Which parts of the repulsion open the window

Example 1: oxirane with its C2–H7 bond stretched to 1.85 Å, in STO-3G

Oxirane (C₂H₄O, SMILES C1CO1, with its heavy atoms numbered from the left), with its C2–H7 bond stretched from 1.08 to 1.85 Å. Its nuclei are fixed at these points, in Å:
C1 0.015 0.367 0.739
C2 0.055 0.335 −0.721
O 0.006 −0.836 0.034
H4 −0.911 0.627 1.241
H5 0.921 0.584 1.293
H6 0.991 0.528 −1.233
H7 −1.473 0.738 −1.683
We keep 18 electrons in 16 localized RHF/STO-3G orbitals, and freeze 6 core electrons. Filled in Hartree–Fock: 1 = σ(C1–C2), 2 = σ(C1–O), 3 = σ(C1–H4), 4 = σ(C1–H5), 5 = σ(C2–O), 6 = σ(C2–H6), 7 = σ(C2–H7), 8 = sp(O), 9 = p(O). Empty: 10 = σ*(C1–C2), 11 = σ*(C1–O), 12 = σ*(C1–H4), 13 = σ*(C1–H5), 14 = σ*(C2–O), 15 = σ*(C2–H6), 16 = σ*(C2–H7).

H is the Hamiltonian in these orbitals, defined by its integrals rounded to doubles, and E₀ is its lowest singlet energy, in this finite basis and not the continuum. Energies are in millihartree, measured from the Hartree–Fock energy, rounded to −150.74065 hartree. Hartree–Fock means the solution that our iterations reach, which need not be the lowest. Bounds are proved, rounding errors included, and other numbers are only computed. The bounds are rounded outwards, and the windows between them come from the printed numbers. A solve can stop short of its optimum, usually by under 0.1 millihartree, so two solves of the same program can differ slightly.

A lower bound L comes from a semidefinite program that writes H − L as a sum of squares, plus terms that vanish at this electron number and spin. The P, Q and G conditions supply the squares O†O in which O is a sum of terms a_p a_q (P), of terms a†_p a†_q (Q), or of terms a†_p a_q and a constant (G). The T2′ condition supplies (C + u)†(C + u) + (C + v)(C + v)†, whose three-body parts cancel. Here C is a sum of cubic terms a†_p a_q a_r, and u and v are sums of single annihilators. The T1 condition supplies C†C + CC† with C a sum of terms a_p a_q a_r. For a singlet, T1 and T2′ each split by the spin of C, into a doublet and a quartet part. The quartet part of T2′ has no u or v, so it is plain T2. The dual program minimizes the energy over one- and two-electron density matrices that give the vanishing terms a zero mean and no allowed square a negative one. No real state need have these relaxed density matrices. A square's mean is a quadratic form in its coefficients, so each condition says that this form's matrix has no negative eigenvalue. To write it, we normal-order the terms with respect to Hartree–Fock, and count distinct products of spin-orbital operators as orthonormal.

In the tables of lower bounds, each row adds its own conditions to P, Q and G. T2′ there means its doublet part. Some rows restrict the index triples pqr of C, but not u and v. Occupied means filled in Hartree–Fock. Before the bound comes the lowest eigenvalue of the added matrix at the relaxed density matrices of P, Q and G (in the last row, of T1 and the T2 quartet at those of T2′), in thousandths. A negative eigenvalue is a violation, and any above −0.05 is shown as 0. Upper bounds come from selected-CI trial states of up to about a million determinants. For each state we try two or more choices of orbitals and starting point, suggested by a rough solve with the whole T2′ doublet, and keep the most promising. The number in brackets after each upper bound is the state's second-order perturbation correction, which estimates how far the bound is from the truth, unless the search has missed a lower state. Where a second-order correction has too many terms to sum, we estimate it from a random sample of them.

Write H as its Hartree–Fock energy plus F + V, where F is the Fock operator and V the repulsion, both normal-ordered with respect to Hartree–Fock. Without V the lower bound would be exact: the orbital energies have a gap of 536, and for any chemical potential μ in that gap, F − μ(N̂ − N) is a sum of squares, where N̂ counts the electrons and N is their number. To see what makes it inexact we now alter H, and let E₀ be the lowest singlet energy of each altered Hamiltonian.

First we replace V by λV, to see how fast each window opens. Second order (MP2) gives E₀ ≈ −181.8 λ². From the second table on, the exponent is the power of λ that the window follows since the table before, wherever both windows exceed 0.02.

At λ = 0.25, second order gives −11.4, and E₀ ≤ −12.073 (0.00).
conditions | T2′ triples | lowest eigenvalue | E₀ ≥ | window
P, Q and G alone | 0 | – | −15.240 | 3.167
T1 | – | −0.6 | −13.499 | 1.426
T2′ with q or r occupied | 3312 | −1.2 | −12.211 | 0.138
T2′ in full | 4096 | −1.5 | −12.081 | 0.008
T2′, T1 and the T2 quartet | – | 0 | −12.081 | 0.008

At λ = 0.5, second order gives −45.4, and E₀ ≤ −51.922 (0.00).
conditions | T2′ triples | lowest eigenvalue | E₀ ≥ | window | exponent
P, Q and G alone | 0 | – | −65.725 | 13.803 | 2.1
T1 | – | −2.7 | −58.058 | 6.136 | 2.1
T2′ with q or r occupied | 3312 | −5.5 | −52.747 | 0.825 | 2.6
T2′ in full | 4096 | −6.9 | −52.018 | 0.096 | –
T2′, T1 and the T2 quartet | – | 0 | −52.018 | 0.096 | –

At λ = 0.7, second order gives −89.1, and E₀ ≤ −108.816 (−0.01).
conditions | T2′ triples | lowest eigenvalue | E₀ ≥ | window | exponent
P, Q and G alone | 0 | – | −138.435 | 29.619 | 2.3
T1 | – | −6.1 | −122.320 | 13.504 | 2.3
T2′ with q or r occupied | 3312 | −12.4 | −111.240 | 2.424 | 3.2
T2′ in full | 4096 | −15.5 | −109.256 | 0.440 | 4.5
T2′, T1 and the T2 quartet | – | 0 | −109.256 | 0.440 | 4.5

At λ = 1, second order gives −181.8, and E₀ ≤ −249.952 (−0.14).
conditions | T2′ triples | lowest eigenvalue | E₀ ≥ | window | exponent
P, Q and G alone | 0 | – | −321.294 | 71.342 | 2.5
T1 | – | −15.6 | −285.049 | 35.097 | 2.7
T2′ with q or r occupied | 3312 | −32.5 | −259.633 | 9.681 | 3.9
T2′ in full | 4096 | −39.5 | −252.578 | 2.626 | 5.0
T2′, T1 and the T2 quartet | – | −0.3 | −252.577 | 2.625 | 5.0

At λ = 1.2, second order gives −261.8, and E₀ ≤ −394.343 (−0.58).
conditions | T2′ triples | lowest eigenvalue | E₀ ≥ | window | exponent
P, Q and G alone | 0 | – | −510.682 | 116.339 | 2.7
T1 | – | −26.3 | −455.823 | 61.480 | 3.1
T2′ with q or r occupied | 3312 | −57.0 | −416.685 | 22.342 | 4.6
T2′ in full | 4096 | −68.9 | −401.760 | 7.417 | 5.7
T2′, T1 and the T2 quartet | – | −1.2 | −401.620 | 7.277 | 5.6

Now we go back to the true F and V, but keep only some classes of V's terms. The class (pq|rs) holds the terms that move one electron from q to p and another from s to r, and their adjoints, where f is a filled orbital and e an empty one.
- (fe|fe): double excitations.
- (fe|ef): exchange between a hole and a particle.
- (ff|ee): attraction between a hole and a particle.
- (ff|ff): scattering of two holes.
- (ee|ee): scattering of two particles.
- (ff|fe): a hole making a particle–hole pair.
- (ee|fe): a particle making a particle–hole pair.
We start from the double excitations alone. Each round tries adding each other class, and keeps the addition that leaves the narrowest T2′ window. We never keep the attraction without both kinds of scattering, which balance it. Before each result we give the first-order change in energy, from the previous trial state. The count of electrons is for the new trial state.

Round 1.
added | first-order change | electrons in empty orbitals | E₀ ≤ | with P, Q and G, ≥ | window | lowest T2′ eigenvalue | with T2′, ≥ | window
nothing, so (fe|fe) alone | – | 0.174 | −178.13 (−0.01) | −228.77 | 50.64 | −20.3 | −178.18 | 0.05
(fe|ef) | 60.2 | 0.101 | −135.38 (0.00) | −168.69 | 33.31 | −12.4 | −135.54 | 0.16
(ff|ee), (ff|ff) and (ee|ee) | −98.1 | 1.085 | −428.46 (−0.22) | −589.43 | 160.97 | −154.1 | −433.51 | 5.05
(ff|ff) | 53.9 | 0.102 | −138.57 (0.00) | −152.11 | 13.54 | −3.5 | −139.59 | 1.02
(ee|ee) | 51.6 | 0.103 | −139.99 (0.00) | −153.46 | 13.47 | −3.3 | −141.08 | 1.09
(ff|fe) | 0.0 | 0.206 | −188.73 (−0.07) | −277.94 | 89.21 | −37.7 | −190.02 | 1.29
(ee|fe) | 0.0 | 0.198 | −186.31 (−0.06) | −274.59 | 88.28 | −41.3 | −187.42 | 1.11
We add (fe|ef).

Round 2.
added | first-order change | electrons in empty orbitals | E₀ ≤ | with P, Q and G, ≥ | window | lowest T2′ eigenvalue | with T2′, ≥ | window
(ff|ee), (ff|ff) and (ee|ee) | −55.8 | 0.377 | −242.48 (−0.04) | −309.72 | 67.24 | −38.8 | −244.53 | 2.05
(ff|ff) | 31.7 | 0.065 | −110.62 (0.00) | −120.38 | 9.76 | −2.4 | −111.14 | 0.52
(ee|ee) | 30.1 | 0.066 | −111.65 (0.00) | −121.20 | 9.55 | −2.3 | −112.19 | 0.54
(ff|fe) | 0.0 | 0.110 | −139.63 (−0.02) | −187.29 | 47.66 | −16.9 | −140.31 | 0.68
(ee|fe) | 0.0 | 0.108 | −138.80 (−0.02) | −186.25 | 47.45 | −17.7 | −139.42 | 0.62
We add (ff|ff).

Round 3.
added | first-order change | electrons in empty orbitals | E₀ ≤ | with P, Q and G, ≥ | window | lowest T2′ eigenvalue | with T2′, ≥ | window
(ff|ee) and (ee|ee) | −56.5 | 0.377 | −242.48 (−0.04) | −309.72 | 67.24 | −38.8 | −244.53 | 2.05
(ee|ee) | 18.7 | 0.047 | −94.89 (0.00) | −98.62 | 3.73 | −1.2 | −95.39 | 0.50
(ff|fe) | 0.0 | 0.069 | −112.86 (0.00) | −124.96 | 12.10 | −3.0 | −113.62 | 0.76
(ee|fe) | 0.0 | 0.068 | −112.47 (0.00) | −125.12 | 12.65 | −3.3 | −113.27 | 0.80
We add (ee|ee).

Last, we sort V's terms by how local they are. Put each empty orbital with the filled orbital that it has the largest exchange integral with. That gives the domains {1, 10}, {2, 11}, {3, 12}, {4, 13}, {5, 14}, {6, 15}, {7, 16}, {8} and {9}, each with one pair of electrons. We keep all of F. The only terms that the last row lacks are those that transfer two electrons between domains.
terms kept | first-order change | electrons in empty orbitals | E₀ ≤ | with P, Q and G, ≥ | window | lowest T2′ eigenvalue | with T2′, ≥ | window
all four indices in one domain | – | 0.306 | −161.63 (0.00) | −162.47 | 0.84 | −16.6 | −161.66 | 0.03
also those that leave each electron in its own domain | −2.4 | 0.334 | −200.42 (0.00) | −205.46 | 5.04 | −22.5 | −200.83 | 0.41
also those that swap electrons between two domains | 9.3 | 0.353 | −201.13 (0.00) | −220.56 | 19.43 | −18.1 | −201.69 | 0.56
also those that transfer one electron in all | −7.2 | 0.394 | −233.79 (−0.04) | −280.20 | 46.41 | −34.2 | −235.61 | 1.82

Example 2: cyclopropenone with its O–C2 bond stretched to 1.55 Å, in STO-3G

The definitions and methods carry over from above, with every symbol now referring to this example.

Cyclopropenone (C₃H₂O, SMILES O=C1C=C1, with its heavy atoms numbered from the left), with its O–C2 bond stretched from 1.19 to 1.55 Å. Its nuclei are fixed at these points, in Å:
O 0 0 1.782
C2 0 0 0.232
C3 0 −0.675 −1.03
C4 0 0.675 −1.03
H5 0 −1.547 −1.645
H6 0 1.547 −1.645
We keep 20 electrons in 18 localized RHF/STO-3G orbitals, and freeze 8 core electrons. Filled in Hartree–Fock: 1 = s(O), 2 = py(O), 3 = σ(O–C2), 4 = πx(O–C2), 5 = σ(C2–C3), 6 = πx(C2–C3–C4), 7 = σ(C2–C4), 8 = σ(C3–C4), 9 = σ(C3–H5), 10 = σ(C4–H6). Empty: 11 = σ*(O–C2), 12 = πx*(O–C2), 13 = σ*(C2–C3), 14 = σ*(C2–C4), 15 = πx*(C3–C4), 16 = σ*(C3–C4), 17 = σ*(C3–H5), 18 = σ*(C4–H6).

Energies are in millihartree, measured from the Hartree–Fock energy, rounded to −186.95874 hartree.

In the tables of lower bounds, each row adds its own conditions to P, Q and G. Before the bound comes the lowest eigenvalue of the added matrix at the relaxed density matrices of P, Q and G, in thousandths.

Write H as its Hartree–Fock energy plus F + V, where F is the Fock operator and V the repulsion, both normal-ordered with respect to Hartree–Fock. Without V the lower bound would be exact: the orbital energies have a gap of 476, and for any chemical potential μ in that gap, F − μ(N̂ − N) is a sum of squares, where N̂ counts the electrons and N is their number.

First we replace V by λV, to see how fast each window opens. Second order (MP2) gives E₀ ≈ −238.7 λ².

At λ = 0.2, second order gives −9.5, and E₀ ≤ −9.766 (0.00).
conditions | T2′ triples | lowest eigenvalue | E₀ ≥ | window
P, Q and G alone | 0 | – | −13.032 | 3.266
T1 | – | −0.8 | −11.309 | 1.543
T2′ with q or r occupied | 4680 | −1.5 | −9.947 | 0.181
T2′ in full | 5832 | −2.0 | −9.773 | 0.007

At λ = 0.6, second order gives −85.9, and E₀ ≤ −95.599 (−0.02).
conditions | T2′ triples | lowest eigenvalue | E₀ ≥ | window | exponent
P, Q and G alone | 0 | – | −129.202 | 33.603 | 2.1
T1 | – | −9.1 | −112.281 | 16.682 | 2.2
T2′ with q or r occupied | 4680 | −16.3 | −99.281 | 3.682 | 2.7
T2′ in full | 5832 | −21.7 | −96.141 | 0.542 | –

At λ = 0.75, second order gives −134.3, and E₀ ≤ −157.111 (−0.10).
conditions | T2′ triples | lowest eigenvalue | E₀ ≥ | window | exponent
P, Q and G alone | 0 | – | −213.466 | 56.355 | 2.3
T1 | – | −15.7 | −186.415 | 29.304 | 2.5
T2′ with q or r occupied | 4680 | −28.3 | −165.222 | 8.111 | 3.5
T2′ in full | 5832 | −37.1 | −158.696 | 1.585 | 4.8

At λ = 1, second order gives −238.7, and E₀ ≤ −315.555 (−0.62).
conditions | T2′ triples | lowest eigenvalue | E₀ ≥ | window | exponent
P, Q and G alone | 0 | – | −429.439 | 113.884 | 2.4
T1 | – | −30.9 | −380.989 | 65.434 | 2.8
T2′ with q or r occupied | 4680 | −57.5 | −340.969 | 25.414 | 4.0
T2′ in full | 5832 | −71.3 | −322.635 | 7.080 | 5.2

At λ = 1.2, second order gives −343.7, and E₀ ≤ −517.110 (−2.1).
conditions | T2′ triples | lowest eigenvalue | E₀ ≥ | window | exponent
P, Q and G alone | 0 | – | −702.654 | 185.544 | 2.7
T1 | – | −49.1 | −633.440 | 116.330 | 3.2
T2′ with q or r occupied | 4680 | −90.1 | −576.602 | 59.492 | 4.7
T2′ in full | 5832 | −118.6 | −538.547 | 21.437 | 6.1

Now we go back to the true F and V, but keep only some classes of V's terms.
We start from all of them. Each round tries removing each class but the double excitations, and keeps the removal that leaves the narrowest T2′ window.

Round 1.
removed | first-order change | electrons in empty orbitals | E₀ ≤ | with P, Q and G, ≥ | window | lowest T2′ eigenvalue | with T2′, ≥ | window
(fe|ef) | −177.4 | 1.851 | −687.44 (−4.6) | −1166.69 | 479.25 | −377.2 | −724.37 | 36.93
(ff|ee) | 658.5 | 0.065 | −121.56 (−0.01) | −127.92 | 6.36 | −1.5 | −122.83 | 1.27
(ff|ff) and (ff|ee) | 478.1 | 0.093 | −143.32 (−0.02) | −159.92 | 16.60 | −4.2 | −144.87 | 1.55
(ee|ee) and (ff|ee) | 483.8 | 0.090 | −141.82 (−0.02) | −157.92 | 16.10 | −4.5 | −143.20 | 1.38
(ff|fe) | 81.2 | 0.472 | −297.12 (−0.81) | −541.28 | 244.16 | −142.4 | −319.53 | 22.41
(ee|fe) | 60.4 | 0.482 | −299.98 (−0.62) | −548.46 | 248.48 | −157.4 | −320.16 | 20.18
We remove (ff|ee).

Round 2.
removed | first-order change | electrons in empty orbitals | E₀ ≤ | with P, Q and G, ≥ | window | lowest T2′ eigenvalue | with T2′, ≥ | window
(fe|ef) | −25.9 | 0.112 | −156.92 (−0.02) | −167.63 | 10.71 | −2.3 | −159.87 | 2.95
(ff|ff) | −17.8 | 0.093 | −143.32 (−0.02) | −159.92 | 16.60 | −4.2 | −144.87 | 1.55
(ee|ee) | −17.0 | 0.090 | −141.82 (−0.02) | −157.92 | 16.10 | −4.5 | −143.20 | 1.38
(ff|fe) | 3.7 | 0.061 | −120.47 (−0.01) | −127.51 | 7.04 | −1.7 | −121.64 | 1.17
(ee|fe) | 2.9 | 0.062 | −120.72 (−0.01) | −127.87 | 7.15 | −1.9 | −121.90 | 1.18
We remove (ff|fe).

Last, we sort V's terms by how local they are. Put each empty orbital with the filled orbital that it has the largest exchange integral with. That gives the domains {1}, {2}, {3, 11}, {4, 12}, {5, 13}, {6, 15}, {7, 14}, {8, 16}, {9, 17} and {10, 18}, each with one pair of electrons.
terms kept | first-order change | electrons in empty orbitals | E₀ ≤ | with P, Q and G, ≥ | window | lowest T2′ eigenvalue | with T2′, ≥ | window
all four indices in one domain | – | 0.240 | −124.37 (0.00) | −125.08 | 0.71 | −14.0 | −124.39 | 0.02
also those that leave each electron in its own domain | −5.8 | 0.521 | −235.92 (−0.01) | −248.05 | 12.13 | −38.9 | −237.14 | 1.22
also those that swap electrons between two domains | 25.1 | 0.533 | −231.29 (−0.01) | −264.63 | 33.34 | −44.5 | −232.95 | 1.66
also those that transfer one electron in all | −11.8 | 0.650 | −297.26 (−0.29) | −402.28 | 105.02 | −82.3 | −303.10 | 5.84

Example 3: methoxyamine with its C–O bond stretched to 1.65 Å, in STO-3G

The definitions and methods carry over from above, with every symbol now referring to this example.

Methoxyamine (CH₅NO, SMILES CON), with its C–O bond stretched from 1.41 to 1.65 Å. Its nuclei are fixed at these points, in Å:
C 0.29 −1.309 0
O −0.608 0.076 0
N 0.248 1.224 0
H4 −0.436 −2.119 0
H5 0.919 −1.37 −0.892
H6 0.919 −1.37 0.892
H7 −0.008 1.766 −0.824
H8 −0.008 1.766 0.824
We keep 20 electrons in 17 localized RHF/STO-3G orbitals, and freeze 6 core electrons. Filled in Hartree–Fock: 1 = σ(C–O), 2 = σ(C–H4), 3 = σ(C–H5), 4 = σ(C–H6), 5 = s(O), 6 = p(O), 7 = σ(O–N), 8 = sp(N), 9 = σ(N–H7), 10 = σ(N–H8). Empty: 11 = σ*(C–O), 12 = σ*(C–H4), 13 = σ*(C–H5), 14 = σ*(C–H6), 15 = σ*(O–N), 16 = σ*(N–H7), 17 = σ*(N–H8).

Energies are in millihartree, measured from the Hartree–Fock energy, rounded to −167.81642 hartree. Where a solve falls just short of another with the same or fewer conditions, we may give the higher bound for both.

In the tables of lower bounds, each row adds its own conditions to P, Q and G. Before the bound comes the lowest eigenvalue of the added matrix at the relaxed density matrices of P, Q and G (in the last row, of T1 and the T2 quartet at those of T2′), in thousandths.

Write H as its Hartree–Fock energy plus F + V, where F is the Fock operator and V the repulsion, both normal-ordered with respect to Hartree–Fock. Without V the lower bound would be exact: the orbital energies have a gap of 722, and for any chemical potential μ in that gap, F − μ(N̂ − N) is a sum of squares, where N̂ counts the electrons and N is their number.

First we replace V by λV, to see how fast each window opens. Second order (MP2) gives E₀ ≈ −145.5 λ².

At λ = 0.2, second order gives −5.8, and E₀ ≤ −6.114 (0.00).
conditions | T2′ triples | lowest eigenvalue | E₀ ≥ | window
P, Q and G alone | 0 | – | −7.403 | 1.289
T2′ with at least one index occupied | 4570 | −0.7 | −6.121 | 0.007
T2′ in full | 4913 | −0.7 | −6.118 | 0.004
T2′, T1 and the T2 quartet | – | 0 | −6.118 | 0.004

At λ = 0.5, second order gives −36.4, and E₀ ≤ −41.599 (0.00).
conditions | T2′ triples | lowest eigenvalue | E₀ ≥ | window | exponent
P, Q and G alone | 0 | – | −50.721 | 9.122 | 2.1
T2′ with at least one index occupied | 4570 | −5.2 | −41.702 | 0.103 | –
T2′ in full | 4913 | −5.3 | −41.650 | 0.051 | –
T2′, T1 and the T2 quartet | – | 0 | −41.650 | 0.051 | –

At λ = 0.75, second order gives −81.8, and E₀ ≤ −101.572 (−0.01).
conditions | T2′ triples | lowest eigenvalue | E₀ ≥ | window | exponent
P, Q and G alone | 0 | – | −125.139 | 23.567 | 2.3
T2′ with at least one index occupied | 4570 | −14.1 | −102.135 | 0.563 | 4.2
T2′ in full | 4913 | −14.2 | −101.902 | 0.330 | 4.6
T2′, T1 and the T2 quartet | – | 0 | −101.901 | 0.329 | 4.6

At λ = 1, second order gives −145.5, and E₀ ≤ −198.831 (−0.04).
conditions | T2′ triples | lowest eigenvalue | E₀ ≥ | window | exponent
P, Q and G alone | 0 | – | −248.568 | 49.737 | 2.6
T2′ with at least one index occupied | 4570 | −30.2 | −201.047 | 2.216 | 4.8
T2′ in full | 4913 | −30.6 | −200.262 | 1.431 | 5.1
T2′, T1 and the T2 quartet | – | 0 | −200.261 | 1.430 | 5.1

At λ = 1.25, second order gives −227.3, and E₀ ≤ −349.657 (−0.24).
conditions | T2′ triples | lowest eigenvalue | E₀ ≥ | window | exponent
P, Q and G alone | 0 | – | −446.966 | 97.309 | 3.0
T2′ with at least one index occupied | 4570 | −60.4 | −357.428 | 7.771 | 5.6
T2′ in full | 4913 | −62.7 | −354.862 | 5.205 | 5.8
T2′, T1 and the T2 quartet | – | −0.1 | −354.862 | 5.205 | 5.8

Now we go back to the true F and V, but keep only some classes of V's terms.
We start from the double excitations alone. Each round tries adding each other class, and keeps the addition that leaves the narrowest T2′ window.

Round 1.
added | first-order change | electrons in empty orbitals | E₀ ≤ | with P, Q and G, ≥ | window | lowest T2′ eigenvalue | with T2′, ≥ | window
nothing, so (fe|fe) alone | – | 0.120 | −143.80 (0.00) | −175.30 | 31.50 | −15.6 | −143.82 | 0.02
(fe|ef) | 39.0 | 0.077 | −115.02 (0.00) | −137.86 | 22.84 | −10.1 | −115.12 | 0.10
(ff|ee), (ff|ff) and (ee|ee) | −72.6 | 0.554 | −303.03 (−0.07) | −395.48 | 92.45 | −79.4 | −304.97 | 1.94
(ff|ff) | 40.5 | 0.073 | −113.20 (0.00) | −121.43 | 8.23 | −2.3 | −113.76 | 0.56
(ee|ee) | 38.4 | 0.074 | −114.41 (0.00) | −123.06 | 8.65 | −2.4 | −115.00 | 0.59
(ff|fe) | 0.0 | 0.137 | −150.39 (−0.02) | −204.89 | 54.50 | −28.1 | −151.07 | 0.68
(ee|fe) | 0.0 | 0.136 | −149.99 (−0.02) | −202.55 | 52.56 | −30.0 | −150.55 | 0.56
We add (fe|ef).

Round 2.
added | first-order change | electrons in empty orbitals | E₀ ≤ | with P, Q and G, ≥ | window | lowest T2′ eigenvalue | with T2′, ≥ | window
(ff|ee), (ff|ff) and (ee|ee) | −45.5 | 0.233 | −195.39 (−0.01) | −242.43 | 47.04 | −31.1 | −196.53 | 1.14
(ff|ff) | 27.0 | 0.051 | −93.84 (0.00) | −100.16 | 6.32 | −1.7 | −94.16 | 0.32
(ee|ee) | 25.2 | 0.052 | −94.92 (0.00) | −101.54 | 6.62 | −1.8 | −95.25 | 0.33
(ff|fe) | 0.0 | 0.083 | −118.02 (−0.01) | −151.32 | 33.30 | −14.7 | −118.41 | 0.39
(ee|fe) | 0.0 | 0.083 | −117.84 (−0.01) | −150.37 | 32.53 | −15.3 | −118.25 | 0.41
We add (ff|ff).

Last, we sort V's terms by how local they are. Put each empty orbital with the filled orbital that it has the largest exchange integral with. That gives the domains {1, 11}, {2, 12}, {3, 13}, {4, 14}, {5}, {6}, {7, 15}, {8}, {9, 16} and {10, 17}, each with one pair of electrons.
terms kept | first-order change | electrons in empty orbitals | E₀ ≤ | with P, Q and G, ≥ | window | lowest T2′ eigenvalue | with T2′, ≥ | window
all four indices in one domain | – | 0.175 | −134.60 (0.00) | −134.86 | 0.26 | −10.3 | −134.62 | 0.02
also those that leave each electron in its own domain | −1.4 | 0.196 | −165.85 (0.00) | −168.71 | 2.86 | −27.3 | −166.21 | 0.36
also those that swap electrons between two domains | 8.5 | 0.211 | −166.16 (0.00) | −179.76 | 13.60 | −15.3 | −166.57 | 0.41
also those that transfer one electron in all | −5.7 | 0.231 | −182.39 (−0.01) | −207.04 | 24.65 | −21.4 | −183.23 | 0.84